Lower bounds from smaller clusters, for charges (+2, −3, −2, +3) of masses (10, 3, 2, 1)

Four point charges move in continuous three-dimensional space, with H = Σ pᵢ²/2mᵢ + Σᵢ<ⱼ qᵢqⱼ/rᵢⱼ and ħ = 1. Particles 1 to 4 have charges +2, −3, −2, +3 and masses 10, 3, 2, 1. E is the bottom of the spectrum, at zero total momentum. Labels such as 12 name groups of particles. Bound E by splitting H.

Bounds are rounded outwards (lower ones down, upper ones up). Gaps, and percentages of them, come from the printed numbers.

If H is split into pieces, E is at least the sum of their ground energies. An attraction −g/r with kinetic energy νk²/2, where the momentum k is conjugate to the separation, has the ground energy −g²/(2ν). An isolated pair has ν = 1/mᵢ + 1/mⱼ:
attracting pairs | g | ν | energy alone
12 | 6 | 13/30 | −41.54
13 | 4 | 0.6 | −40/3
24 | 9 | 4/3 | −30.38
34 | 6 | 1.5 | −12

Drop the repulsions (14, 23) and divide each particle's kinetic energy equally among its attractions. Rounded down, the pairs get ν₁₂ = 0.2166; ν₁₃ = 0.3; ν₂₄ = 2/3; ν₃₄ = 0.75, so E ≥ −½[36/0.2166 + 16/0.3 + 81/(2/3) + 36/0.75] ≥ −194.52. Better, particle 1 gives all to 12; 2 gives all to 12; 3 gives 0.63 to 13 and 0.37 to 34; 4 gives 0.71 to 24 and 0.29 to 34. Then ν₁₂ = 13/30; ν₁₃ = 0.315; ν₂₄ = 0.71; ν₃₄ = 0.475, and E ≥ −½[36/(13/30) + 16/0.315 + 81/0.71 + 36/0.475] ≥ −161.88.

At zero total momentum p₁ can be eliminated, and any combination Σcₙpₙ with cⱼ − cᵢ = 1 (and c₁ = 0) is conjugate to the separation of i and j. A semidefinite program picks
k₁₂ = p₂ + 0.257p₃ + 0.507p₄, ν₁₂ = 0.396
k₁₃ = 0.108p₂ + p₃ + 0.288p₄, ν₁₃ = 0.407
k₂₄ = −0.168p₂ + 0.146p₃ + 0.832p₄, ν₂₄ = 1.018
k₃₄ = 0.063p₂ − 0.428p₃ + 0.572p₄, ν₃₄ = 0.788
To three decimals, Σνk² is 0.433p₂² + 0.599p₃² + 1.098p₄² + 0.199p₂·p₃ + 0.199p₂·p₄ + 0.199p₃·p₄, and twice the kinetic energy is 0.433p₂² + 0.6p₃² + 1.1p₄² + 0.2p₂·p₃ + 0.2p₂·p₄ + 0.2p₃·p₄. Unrounded, the latter minus the former is positive semidefinite. So E ≥ −½[36/0.396 + 16/0.407 + 81/1.018 + 36/0.788] ≥ −127.74.

A triple can also keep part of a repulsion. Each takes a positive part of the kinetic form, which fixes its three ν (rounded here, with their shares of the isolated values; the rest of each is spent in triples that lack that pair). Its energy is at least inf (hφ)/φ for its Hamiltonian h and any φ > 0 (Barta). Here log φ is a polynomial of 255 terms in compactified distances, and Bernstein expansions verify the infimum. With optimized shares:
123: potential −2.16/r₁₂ − 3.6/r₁₃ + 3.06/r₂₃, with ν₁₂ = 0.1519 (35%), ν₁₃ = 0.3945 (66%), ν₂₃ = 0.2322 (28%). Its pair 13 alone would have −16.43, and the triple is above −16.567.
124: potential −3.84/r₁₂ − 6.21/r₂₄ + 5.52/r₁₄, with ν₁₂ = 0.2796 (65%), ν₂₄ = 0.6889 (52%), ν₁₄ = 0.2625 (24%). Its pair 24 alone would have −27.99, and the triple is above −28.217.
134: potential −0.4/r₁₃ − 0.84/r₃₄ + 0.48/r₁₄, with ν₁₃ = 0.08389 (14%), ν₃₄ = 0.17902 (12%), ν₁₄ = 0.01959 (1.8%). Its pair 34 alone would have −1.971, and the triple is above −1.992.
234: potential −2.79/r₂₄ − 5.16/r₃₄ + 2.94/r₂₃, with ν₂₄ = 0.6008 (45%), ν₃₄ = 1.1132 (74%), ν₂₃ = 0.1122 (13%). Its pair 34 alone would have −11.96, and the triple is above −12.826.
So E ≥ −16.567 − 28.217 − 1.992 − 12.826 ≥ −59.61.

From above, 200 correlated Gaussians give E ≤ −55.67, in ball arithmetic. Relative to that energy:
pieces | E ≥ | gap | seconds
pairs, equal shares | −194.52 | 249% | –
pairs, tuned shares | −161.88 | 191% | –
pairs, mixed momenta | −127.74 | 129% | 0.04
triples | −59.61 | 7.1% | 86
Thus −59.61 ≤ E ≤ −55.67, from the row for triples. Triples close 95% of the gap that pairs leave.

The rest is uncertified. The triples' own trial energies add up to −59.15, so up to about 12% of their gap comes from bounding them, and the rest from the splitting. With the repulsions dropped, the best triples would give about −125. In the Gaussian state the repulsion is 18.1 (14) and 15.2 (23), or 46% of the pairs' gap of 72.07. Each triple's mean in that state exceeds its bound. The last column is the loss, relative to |E|, of the best splitting without that triple and its copies.
triple | mean | excess, over all copies | loss without it
123 | −15.529 | 1.038 | 12%
124 | −26.964 | 1.253 | 38%
134 | −1.460 | 0.532 | under 0.5%
234 | −11.724 | 1.102 | 19%

The relaxations' optimal ⟨1/r⟩, beside the Gaussian state's:
pairs | coupling | pairs' optimum | triples' optimum | Gaussians
12 | −6 | 15.2 | 11 | 13.3
13 | −4 | 9.83 | 4.6 | 2.74
14 | +6 | dropped | 2.8 | 3.02
23 | +6 | dropped | 2.7 | 2.54
24 | −9 | 8.84 | 4.5 | 3.39
34 | −6 | 7.61 | 4.1 | 3.90